# A lower bound from local energies: two As–H σ bonds of arsine with the three bonds at As in one plane

Arsine (AsH₃, SMILES [AsH3]), with the three bonds at As in one plane. Bond lengths in Å: As–H2, As–H4 1.50. We keep 4 electrons in 4 atom-centred combinations of RHF/def2-SVP orbitals, and freeze the other 32. They are 1 = sp(As→H2), 2 = s(H2), 3 = sp(As→H4), 4 = s(H4). Only the Coulomb integrals (pp|qq) and the larger exchange integrals (pq|pq) are kept, and the mean field of the others is included in h. Off-diagonal elements of h that are smaller than 20 millihartree are dropped.

H = Σ h_pq E_pq + ½ Σ (pq|rs) (E_pq E_rs − δ_qr E_ps), where E_pq = a†_p↑ a_q↑ + a†_p↓ a_q↓. It is defined by these rounded integrals, in units of 10 millihartree, with h_pq = h_qp and (pq|rs) = (qp|rs) = (rs|pq). Any others are zero.
h11 = −147, h22 = −140, h33 = −147, h44 = −140, h12 = −29, h13 = −12, h24 = −3, h34 = −29
(11|11) = 51, (11|22) = 40, (11|33) = 39, (11|44) = 28, (22|22) = 78, (22|33) = 28, (22|44) = 20, (33|33) = 51, (33|44) = 40, (44|44) = 78
(13|13) = 4

Proved bounds are rounded outwards, and the gaps between them come from the printed numbers. Means, estimates and other approximate numbers below are rounded one at a time, so a list of them can miss its exact total in the last digit, and one that shows as zero may just be small. The bounds and gains that are used to compare choices come from unrounded coefficients, so a proof with rounded ones can differ from them. Choices that are combined are tuned again together, so their gains do not simply add.

The aim is to bound the lowest energy E with two up and two down electrons from below, using only a guess at the sizes of the ground state's amplitudes.

## A trial state

For an upper bound use a Gutzwiller state ψ. Start from the determinant with these molecular orbitals, given as unnormalized combinations of orbitals 1 to 4:
two electrons in each of (17, 20, 1, −1) and (1, −1, 17, 20)
Expand it in occupations of the original orbitals, and multiply each term by g_p for every doubly occupied p, with g = (1, 0.65, 1, 0.65).
Let z1 be the number of electrons in orbital 1 minus one, m1 its up electrons minus its down electrons, and so on. Summing exactly over the determinants of ψ gives, after rounding,
⟨z⟩ ≈ (0.04, −0.04, 0.04, −0.04)
⟨z²⟩ ≈ (0.40, 0.40, 0.40, 0.40)
The off-diagonal elements of h contribute −114.58 to its energy and the rest of H −361.71, both rounded up, so E ≤ −476.29.

## One square for each pair of determinants

Choose any positive number u_I for each determinant I. If H connects I and J by the element t, take the vector v = u_J |I⟩ ± u_I |J⟩, with the sign of t. The nonnegative operator |t| v v†/(u_I u_J) has that same element, and has |t| u_J/u_I and |t| u_I/u_J on its diagonal. Subtracting one of these for every such pair leaves a diagonal operator, with the values
e_I = H_II − Σ_J |H_IJ| u_J/u_I, summed over J ≠ I.
So E is at least the lowest of these local energies, which is Barta's inequality. The off-diagonal elements of H are the h_pq, for an electron that moves between p and q, and the exchange integrals (pq|pq), for two opposite spins that change places or a pair that moves. Measure the local energies from −383, the lowest H_II, and write a determinant by what each orbital holds.

Taking every u = 1 gives Gershgorin's bound.

The lowest local energies are those of these determinants, and of any with the same sum:
|↑↓↑↓⟩: 0 − 4·29 = −116
|↑↓↓↑⟩: 4 − 4·29 − 2·12 − 2·3 − 4 = −146
|20↑↓⟩: 23 − 4·29 − 12 − 3 = −108
So E ≥ −383 − 146 = −529. The mean local energy, weighted by u², is about −64.44.
That mean is the energy of u itself when the signs are ignored, so no choice of u can give a bound above it.

## Improving the guess

Raising u for a determinant raises its own local energy and lowers its neighbours'. So u should grow where the local energy is lowest. Take u to be a product of factors g^f, like a Jastrow factor, where each f is a simple function of the occupations. These are the families to try:
- each orbital's charge: z1, z2, z3, z4
- Gutzwiller factors: z1², z2², z3², z4²
- spins across the strong hops: m1 m2, m1 m3, m3 m4
- charges across the strong hops: z1 z2, z1 z3, z3 z4
- both ends of a strong hop charged: z1² z2², z1² z3², z3² z4²
- other pairs of charges: z1 z4, z2 z3, z2 z4
- other coupled spins: m2 m4
A family is promising if it accounts for much of the variation in the local energy. So each round shows the share of its variance, weighted by u², that a least-squares fit gains from the family. But the bound depends only on the lowest local energies, so a family helps only if it tells those determinants from their neighbours. The last column is the lowest local energy with that family added, when all the g are tuned to make it highest (computed, not proved). We take the best by that column, for up to four rounds. After each choice we tune the g with a preference for values near 1, round them, and then adjust them in steps of 0.01 to raise the bound. That preference, as well as the rounding, can leave the bound below the value in the table.

## Round 1

| family | share of the variance | lowest local energy |
| --- | --- | --- |
| each orbital's charge | 0% | −146.0 |
| Gutzwiller factors | 20% | −124.8 |
| spins across the strong hops | 43% | −115.4 |
| charges across the strong hops | 42% | −126.3 |
| both ends of a strong hop charged | 4% | −124.3 |
| other pairs of charges | 77% | −141.4 |
| other coupled spins | 0% | −131.6 |

Take spins across the strong hops. Tuning, rounding and adjusting the g gives
u = 0.9^(m1 m2) · 0.9^(m1 m3) · 0.9^(m3 m4)

The lowest local energies are those of these determinants, and of any with the same sum, where the ratios are shown rounded:
|↑↓↑↓⟩: 0 − 116·1.00 ≈ −116.00
|↑↓↓↑⟩: 4 − 122·0.810 − 24·0.729 − 4·0.656 ≈ −114.94
|0220⟩: 50 − 140·1.11111 − 10·1.00000 ≈ −115.56
So E ≥ −383 − 116 = −499. The mean local energy, weighted by u², is about −69.03.

## Round 2

| family | share of the variance | lowest local energy |
| --- | --- | --- |
| each orbital's charge | 0% | −115.4 |
| Gutzwiller factors | 10% | −109.0 |
| charges across the strong hops | 42% | −101.6 |
| both ends of a strong hop charged | 0% | −102.6 |
| other pairs of charges | 59% | −102.2 |
| other coupled spins | 8% | −114.4 |

Take charges across the strong hops. Tuning, rounding and adjusting the g gives
u = 0.62^(m1 m2) · 0.96^(m1 m3) · 0.62^(m3 m4) · 0.74^(z1 z2) · 0.96^(z1 z3) · 0.74^(z3 z4)

The lowest local energies are those of these determinants, and of any with the same sum, where the ratios are shown rounded:
|↑↓↑↓⟩: 0 − 116·0.87275 ≈ −101.24
|↑↓↓↑⟩: 4 − 116·0.8043 − 30·0.3844 − 4·0.1478 ≈ −101.42
|20↑↓⟩: 23 − 29·1.24328 − 29·1.14581 − 29·0.87275 − 29·0.80432 − 15·0.45880 ≈ −101.80
So E ≥ −383 − 101.81 = −484.81. The mean local energy, weighted by u², is about −91.07.

## Round 3

| family | share of the variance | lowest local energy |
| --- | --- | --- |
| each orbital's charge | 2% | −99.9 |
| Gutzwiller factors | 21% | −99.4 |
| both ends of a strong hop charged | 7% | −101.2 |
| other pairs of charges | 21% | −99.4 |
| other coupled spins | 11% | −101.3 |

Take Gutzwiller factors. Tuning, rounding and adjusting the g gives
u = 0.58^(m1 m2) · 0.98^(m1 m3) · 0.58^(m3 m4) · 0.52^(z1 z2) · 0.52^(z3 z4) · 0.9^(z1²) · 0.84^(z2²) · 0.9^(z3²) · 0.83^(z4²)

The lowest local energies are those of these determinants, and of any with the same sum, where the ratios are shown rounded:
|↑↑↓↓⟩: 4 − 24·2.3597 − 4·8.8367 − 6·2.0725 ≈ −100.41
|0↑2↓⟩: 16 − 12·3.74484 − 29·0.93333 − 29·0.92222 − 3·2.57840 − 12·0.42378 − 4·1.00000 − 3·0.18852 ≈ −100.14
|0022⟩: 98 − 24·4.659 − 4·13.677 − 6·5.304 ≈ −100.35
So E ≥ −383 − 100.42 = −483.42. The mean local energy, weighted by u², is about −94.82.

## Round 4

| family | share of the variance | lowest local energy |
| --- | --- | --- |
| each orbital's charge | 12% | −97.0 |
| both ends of a strong hop charged | 4% | −97.8 |
| other pairs of charges | 0% | −99.4 |
| other coupled spins | 0% | −99.4 |

Take each orbital's charge. Tuning, rounding and adjusting the g gives
u = 0.59^(m1 m2) · 0.98^(m1 m3) · 0.59^(m3 m4) · 0.53^(z1 z2) · 0.96^(z1 z3) · 0.52^(z3 z4) · 0.88^(z1²) · 0.83^(z2²) · 0.88^(z3²) · 0.82^(z4²) · 1.02^(z1) · 0.98^(z2) · 1.02^(z3) · 0.98^(z4)

The lowest local energies are those of these determinants, and of any with the same sum, where the ratios are shown rounded:
|20↑↓⟩: 23 − 29·1.2058 − 29·1.1580 − 29·0.8194 − 29·0.8181 − 12·0.3127 − 3·0.3089 ≈ −97.72
|0220⟩: 50 − 58·1.2289 − 58·1.1266 − 24·0.3486 − 6·0.4049 − 4·0.0760 ≈ −97.72
|2002⟩: 50 − 58·1.2204 − 58·1.1344 − 24·0.3486 − 6·0.4049 − 4·0.0760 ≈ −97.68
So E ≥ −383 − 97.72 = −480.72. The mean local energy, weighted by u², is about −94.95.

## Where the slack is

The bound is about 4.43 below the upper bound. In ψ the squares account for 3.37 of that, and local energies above the lowest for 1.05. Rounding accounts for the remaining 0.01. A perfect u would make all the local energies equal, and give about −478.60 (computed, not proved), which is the lowest energy if every off-diagonal element of H is made negative. The rest of the way to E is the price of ignoring the signs, which can't all be favourable around every loop of moves.

## Result

So −480.72 ≤ E ≤ −476.29 is proved for this Hamiltonian. The window is 4.43 wide (about 44 millihartree). Diagonalizing in floating point gives E ≈ −476.37, which isn't part of the proof.

# The same method for two As–H σ bonds of arsine with the three bonds at As each 24° out of plane

Arsine (AsH₃, SMILES [AsH3]), with the three bonds at As each 24° out of plane. Bond lengths in Å: As–H2, As–H4 1.50. We keep 4 electrons in 4 atom-centred combinations of RHF/def2-SVP orbitals, and freeze the other 32. They are 1 = sp(As→H2), 2 = s(H2), 3 = sp(As→H4), 4 = s(H4). Only the Coulomb integrals (pp|qq) and the larger exchange integrals (pq|pq) are kept, and the mean field of the others is included in h. Off-diagonal elements of h that are smaller than 20 millihartree are dropped.

H = Σ h_pq E_pq + ½ Σ (pq|rs) (E_pq E_rs − δ_qr E_ps), where E_pq = a†_p↑ a_q↑ + a†_p↓ a_q↓. It is defined by these rounded integrals, in units of 10 millihartree, with h_pq = h_qp and (pq|rs) = (qp|rs) = (rs|pq). Any others are zero.
h11 = −140, h22 = −142, h33 = −140, h44 = −142, h12 = −28, h13 = −6, h14 = −4, h23 = −4, h34 = −28
(11|11) = 47, (11|22) = 39, (11|33) = 40, (11|44) = 29, (22|22) = 78, (22|33) = 29, (22|44) = 22, (33|33) = 47, (33|44) = 39, (44|44) = 78
(13|13) = 5

The aim is to bound the lowest energy E with two up and two down electrons from below, using only a guess at the sizes of the ground state's amplitudes.

## A trial state

For an upper bound use a Gutzwiller state ψ. Start from the determinant with these molecular orbitals, given as unnormalized combinations of orbitals 1 to 4:
two electrons in each of (39, 50, 2, −2) and (2, −2, 39, 50)
Expand it in occupations of the original orbitals, and multiply each term by g_p for every doubly occupied p, with g = (1, 0.65, 1, 0.65).
Summing exactly over the determinants of ψ gives, after rounding,
⟨z⟩ ≈ (−0.03, 0.03, −0.03, 0.03)
⟨z²⟩ ≈ (0.40, 0.39, 0.40, 0.39)
The off-diagonal elements of h contribute −110.09 to its energy and the rest of H −349.93, both rounded up, so E ≤ −460.02.

## One square for each pair of determinants

The off-diagonal elements of H are the h_pq, for an electron that moves between p and q, and the exchange integrals (pq|pq), for two opposite spins that change places or a pair that moves. Measure the local energies from −371, the lowest H_II, and write a determinant by what each orbital holds.

Taking every u = 1 gives Gershgorin's bound.

The lowest local energies are those of these determinants, and of any with the same sum:
|↑↓↑↓⟩: 0 − 4·28 − 4·4 = −128
|↑↓↓↑⟩: 5 − 4·28 − 2·6 − 5 = −124
|02↑↓⟩: 24 − 4·28 − 2·4 − 6 = −102
So E ≥ −371 − 128 = −499. The mean local energy, weighted by u², is about −62.72.

## Improving the guess

Take u to be a product of factors g^f, like a Jastrow factor, where each f is a simple function of the occupations. These are the families to try:
- each orbital's charge: z1, z2, z3, z4
- Gutzwiller factors: z1², z2², z3², z4²
- spins across the strong hops: m1 m2, m3 m4
- charges across the strong hops: z1 z2, z3 z4
- both ends of a strong hop charged: z1² z2², z3² z4²
- other pairs of charges: z1 z3, z1 z4, z2 z3, z2 z4
- other coupled spins: m1 m3, m1 m4, m2 m3
The last column is the lowest local energy with that family added, when all the g are tuned to make it highest (computed, not proved).

## Round 1

| family | share of the variance | lowest local energy |
| --- | --- | --- |
| each orbital's charge | 0% | −128.0 |
| Gutzwiller factors | 22% | −106.6 |
| spins across the strong hops | 46% | −104.0 |
| charges across the strong hops | 42% | −110.8 |
| both ends of a strong hop charged | 0% | −109.7 |
| other pairs of charges | 78% | −120.4 |
| other coupled spins | 22% | −121.6 |

Take spins across the strong hops. Tuning, rounding and adjusting the g gives
u = 0.83^(m1 m2) · 0.83^(m3 m4)

The lowest local energies are those of these determinants, and of any with the same sum, where the ratios are shown rounded:
|↑↓↑↓⟩: 0 − 112·0.830 − 16·0.689 ≈ −103.98
|0202⟩: 47 − 112·1.2048 − 16·1.0000 ≈ −103.94
|0220⟩: 48 − 112·1.2048 − 17·1.0000 ≈ −103.94
So E ≥ −371 − 103.99 = −474.99. The mean local energy, weighted by u², is about −71.51.

## Round 2

| family | share of the variance | lowest local energy |
| --- | --- | --- |
| each orbital's charge | 0% | −104.0 |
| Gutzwiller factors | 7% | −101.4 |
| charges across the strong hops | 51% | −98.4 |
| both ends of a strong hop charged | 1% | −99.0 |
| other pairs of charges | 63% | −97.1 |
| other coupled spins | 3% | −100.3 |

Take other pairs of charges. Tuning, rounding and adjusting the g gives
u = 0.82^(m1 m2) · 0.81^(m3 m4) · 1.18^(z1 z3) · 1.78^(z1 z4) · 1.77^(z2 z3) · 2.73^(z2 z4)

The lowest local energies are those of these determinants, and of any with the same sum, where the ratios are shown rounded:
|↑↓02⟩: 24 − 56·1.2346 − 28·0.8384 − 28·0.8020 − 4·0.6949 − 6·0.4607 − 4·0.3004 ≈ −97.81
|0220⟩: 48 − 56·1.262 − 56·1.247 − 12·0.375 − 5·0.101 ≈ −97.51
|0022⟩: 88 − 5·9.93 − 8·5.73 − 8·5.70 − 12·3.72 ≈ −97.73
So E ≥ −371 − 97.82 = −468.82. The mean local energy, weighted by u², is about −87.24.

## Round 3

| family | share of the variance | lowest local energy |
| --- | --- | --- |
| each orbital's charge | 1% | −96.1 |
| Gutzwiller factors | 20% | −95.3 |
| charges across the strong hops | 20% | −95.3 |
| both ends of a strong hop charged | 21% | −93.9 |
| other coupled spins | 20% | −94.5 |

Take both ends of a strong hop charged. Tuning, rounding and adjusting the g gives
u = 0.58^(m1 m2) · 0.57^(m3 m4) · 1.43^(z1 z3) · 1.83^(z1 z4) · 1.83^(z2 z3) · 2.36^(z2 z4) · 1.41^(z1² z2²) · 1.42^(z3² z4²)

The lowest local energies are those of these determinants, and of any with the same sum, where the ratios are shown rounded:
|↑↓↑↓⟩: 0 − 56·0.818 − 56·0.809 − 16·0.181 ≈ −94.01
|↑↓02⟩: 24 − 56·1.2355 − 28·0.8241 − 28·0.8115 − 6·0.2232 − 4·0.2856 − 4·0.1731 ≈ −94.16
|0202⟩: 47 − 56·1.2260 − 56·1.2134 − 16·0.2708 ≈ −93.94
So E ≥ −371 − 94.16 = −465.16. The mean local energy, weighted by u², is about −91.62.

## Round 4

| family | share of the variance | lowest local energy |
| --- | --- | --- |
| each orbital's charge | 44% | −93.2 |
| Gutzwiller factors | 6% | −93.9 |
| charges across the strong hops | 6% | −93.9 |
| other coupled spins | 30% | −93.2 |

Take each orbital's charge. Tuning, rounding and adjusting the g gives
u = 0.57^(m1 m2) · 0.58^(m3 m4) · 1.43^(z1 z3) · 1.85^(z1 z4) · 1.84^(z2 z3) · 2.37^(z2 z4) · 1.41^(z1² z2²) · 1.41^(z3² z4²) · 0.99^(z1) · 1.01^(z2) · 0.99^(z3) · 1.01^(z4)

The lowest local energies are those of these determinants, and of any with the same sum, where the ratios are shown rounded:
|↑↓↑↓⟩: 0 − 28·0.8343 − 28·0.8199 − 28·0.8016 − 28·0.7878 − 4·0.1833 − 4·0.1823 − 4·0.1761 − 4·0.1752 ≈ −93.69
|0202⟩: 47 − 56·1.2250 − 56·1.2038 − 8·0.2691 − 8·0.2677 ≈ −93.31
|↑0↓2⟩: 61 − 28·1.3070 − 28·1.2625 − 6·4.7325 − 4·5.9811 − 4·5.6475 − 5·1.0000 − 6·0.4084 ≈ −93.31
So E ≥ −371 − 93.69 = −464.69. The mean local energy, weighted by u², is about −91.66.

## Where the slack is

The bound is about 4.67 below the upper bound. In ψ the squares account for 2.68 of that, and local energies above the lowest for 1.99. A perfect u would make all the local energies equal, and give about −462.70 (computed, not proved), which is the lowest energy if every off-diagonal element of H is made negative. The rest of the way to E is the price of ignoring the signs, which can't all be favourable around every loop of moves.

## Result

So −464.69 ≤ E ≤ −460.02 is proved for this Hamiltonian. The window is 4.67 wide (about 47 millihartree). Diagonalizing in floating point gives E ≈ −460.12, which isn't part of the proof.

# The same method for two As–H σ bonds of arsine with the three bonds at As each 40° out of plane

Arsine (AsH₃, SMILES [AsH3]), with the three bonds at As each 40° out of plane. Bond lengths in Å: As–H2, As–H4 1.50. We keep 4 electrons in 4 atom-centred combinations of RHF/def2-SVP orbitals, and freeze the other 32. They are 1 = sp(As→H2), 2 = s(H2), 3 = sp(As→H4), 4 = s(H4). Only the Coulomb integrals (pp|qq) and the larger exchange integrals (pq|pq) are kept, and the mean field of the others is included in h. Off-diagonal elements of h that are smaller than 20 millihartree are dropped.

H = Σ h_pq E_pq + ½ Σ (pq|rs) (E_pq E_rs − δ_qr E_ps), where E_pq = a†_p↑ a_q↑ + a†_p↓ a_q↓. It is defined by these rounded integrals, in units of 10 millihartree, with h_pq = h_qp and (pq|rs) = (qp|rs) = (rs|pq). Any others are zero.
h11 = −138, h22 = −144, h33 = −138, h44 = −144, h12 = −27, h14 = −8, h23 = −8, h34 = −27
(11|11) = 46, (11|22) = 38, (11|33) = 40, (11|44) = 29, (22|22) = 78, (22|33) = 29, (22|44) = 25, (33|33) = 46, (33|44) = 38, (44|44) = 78
(13|13) = 4

The aim is to bound the lowest energy E with two up and two down electrons from below, using only a guess at the sizes of the ground state's amplitudes.

## A trial state

For an upper bound use a Gutzwiller state ψ. Start from the determinant with these molecular orbitals, given as unnormalized combinations of orbitals 1 to 4:
two electrons in each of (19, 20, 0, 0) and (0, 0, 19, 20)
Expand it in occupations of the original orbitals, and multiply each term by g_p for every doubly occupied p, with g = (0.8, 0.8, 0.8, 0.8).
Summing exactly over the determinants of ψ gives, after rounding,
⟨z⟩ ≈ (−0.04, 0.04, −0.04, 0.04)
⟨z²⟩ ≈ (0.39, 0.39, 0.39, 0.39)
The off-diagonal elements of h contribute −105.28 to its energy and the rest of H −348.44, both rounded up, so E ≤ −453.72.

## One square for each pair of determinants

The off-diagonal elements of H are the h_pq, for an electron that moves between p and q, and the exchange integrals (pq|pq), for two opposite spins that change places or a pair that moves. Measure the local energies from −369, the lowest H_II, and write a determinant by what each orbital holds.

Taking every u = 1 gives Gershgorin's bound.

The lowest local energies are those of these determinants, and of any with the same sum:
|↑↓↑↓⟩: 0 − 4·27 − 4·8 = −140
|↑↓↓↑⟩: 4 − 4·27 − 4 = −108
|02↑↓⟩: 23 − 4·27 − 2·8 = −101
So E ≥ −369 − 140 = −509. The mean local energy, weighted by u², is about −63.61.

## Improving the guess

Take u to be a product of factors g^f, like a Jastrow factor, where each f is a simple function of the occupations. These are the families to try:
- each orbital's charge: z1, z2, z3, z4
- Gutzwiller factors: z1², z2², z3², z4²
- spins across the strong hops: m1 m2, m3 m4
- charges across the strong hops: z1 z2, z3 z4
- both ends of a strong hop charged: z1² z2², z3² z4²
- other pairs of charges: z1 z3, z1 z4, z2 z3, z2 z4
- other coupled spins: m1 m3, m1 m4, m2 m3
The last column is the lowest local energy with that family added, when all the g are tuned to make it highest (computed, not proved).

## Round 1

| family | share of the variance | lowest local energy |
| --- | --- | --- |
| each orbital's charge | 0% | −140.0 |
| Gutzwiller factors | 23% | −117.6 |
| spins across the strong hops | 45% | −112.4 |
| charges across the strong hops | 38% | −123.4 |
| both ends of a strong hop charged | 0% | −123.4 |
| other pairs of charges | 76% | −124.9 |
| other coupled spins | 24% | −117.1 |

Take spins across the strong hops. Tuning, rounding and adjusting the g gives
u = 0.84^(m1 m2) · 0.83^(m3 m4)

The lowest local energies are those of these determinants, and of any with the same sum, where the ratios are shown rounded:
|↑↓↑↓⟩: 0 − 54·0.8400 − 54·0.8300 − 32·0.6972 ≈ −112.49
|↑↓02⟩: 23 − 54·1.2048 − 70·0.8400 ≈ −100.86
|0202⟩: 49 − 54·1.2048 − 54·1.1905 − 32·1.0000 ≈ −112.35
So E ≥ −369 − 112.5 = −481.5. The mean local energy, weighted by u², is about −71.55.

## Round 2

| family | share of the variance | lowest local energy |
| --- | --- | --- |
| each orbital's charge | 0% | −109.5 |
| Gutzwiller factors | 8% | −107.1 |
| charges across the strong hops | 47% | −101.4 |
| both ends of a strong hop charged | 1% | −101.4 |
| other pairs of charges | 62% | −98.3 |
| other coupled spins | 6% | −101.5 |

Take other pairs of charges. Tuning, rounding and adjusting the g gives
u = 0.8^(m1 m2) · 0.8^(m3 m4) · 1.69^(z1 z3) · 1.64^(z1 z4) · 1.65^(z2 z3) · 1.69^(z2 z4)

The lowest local energies are those of these determinants, and of any with the same sum, where the ratios are shown rounded:
|↑↓↑↓⟩: 0 − 108·0.800 − 16·0.390 − 16·0.388 ≈ −98.85
|0220⟩: 45 − 108·1.3193 − 4·0.1366 ≈ −98.03
|0022⟩: 81 − 16·4.71257 − 16·4.68400 − 4·7.32244 ≈ −98.63
So E ≥ −369 − 98.85 = −467.85. The mean local energy, weighted by u², is about −85.44.

## Round 3

| family | share of the variance | lowest local energy |
| --- | --- | --- |
| each orbital's charge | 2% | −97.1 |
| Gutzwiller factors | 21% | −95.0 |
| charges across the strong hops | 21% | −95.0 |
| both ends of a strong hop charged | 23% | −93.2 |
| other coupled spins | 27% | −92.4 |

Take other coupled spins. Tuning, rounding and adjusting the g gives
u = 0.83^(m1 m2) · 0.83^(m3 m4) · 2.34^(z1 z3) · 1.77^(z1 z4) · 1.77^(z2 z3) · 1.36^(z2 z4) · 1.93^(m1 m3) · 1.34^(m1 m4) · 1.35^(m2 m3)

The lowest local energies are those of these determinants, and of any with the same sum, where the ratios are shown rounded:
|↑↓↑↓⟩: 0 − 108·0.778 − 16·0.272 − 16·0.270 ≈ −92.70
|02↑↓⟩: 23 − 27·1.2854 − 27·1.1293 − 27·0.8431 − 27·0.8171 − 8·0.3547 − 8·0.3162 ≈ −92.39
|0202⟩: 49 − 108·1.1861 − 16·0.4151 − 16·0.4120 ≈ −92.33
So E ≥ −369 − 92.7 = −461.7. The mean local energy, weighted by u², is about −88.45.

## Round 4

| family | share of the variance | lowest local energy |
| --- | --- | --- |
| each orbital's charge | 14% | −90.4 |
| Gutzwiller factors | 0% | −92.4 |
| charges across the strong hops | 0% | −92.4 |
| both ends of a strong hop charged | 5% | −91.2 |

Take each orbital's charge. Tuning, rounding and adjusting the g gives
u = 0.81^(m1 m2) · 0.81^(m3 m4) · 1.77^(z1 z3) · 1.76^(z1 z4) · 1.75^(z2 z3) · 1.76^(z2 z4) · 1.84^(m1 m3) · 1.31^(m1 m4) · 1.31^(m2 m3) · 0.98^(z1) · 1.02^(z2) · 0.98^(z3) · 1.02^(z4)

The lowest local energies are those of these determinants, and of any with the same sum, where the ratios are shown rounded:
|0202⟩: 49 − 108·1.17275 − 16·0.41436 − 16·0.41201 ≈ −90.88
|2200⟩: 81 − 16·4.3561 − 16·3.9983 − 4·9.4864 ≈ −90.62
|0022⟩: 81 − 16·4.3314 − 16·4.0212 − 4·9.4864 ≈ −90.59
So E ≥ −369 − 90.88 = −459.88. The mean local energy, weighted by u², is about −88.57.

## Where the slack is

The bound is about 6.16 below the upper bound. In ψ the squares account for 5.64 of that, and local energies above the lowest for 0.51. Rounding accounts for the remaining 0.01. A perfect u would make all the local energies equal, and give about −458.01 (computed, not proved), which is the lowest energy if every off-diagonal element of H is made negative. The rest of the way to E is the price of ignoring the signs, which can't all be favourable around every loop of moves.

## Result

So −459.88 ≤ E ≤ −453.72 is proved for this Hamiltonian. The window is 6.16 wide (about 62 millihartree). Diagonalizing in floating point gives E ≈ −453.91, which isn't part of the proof.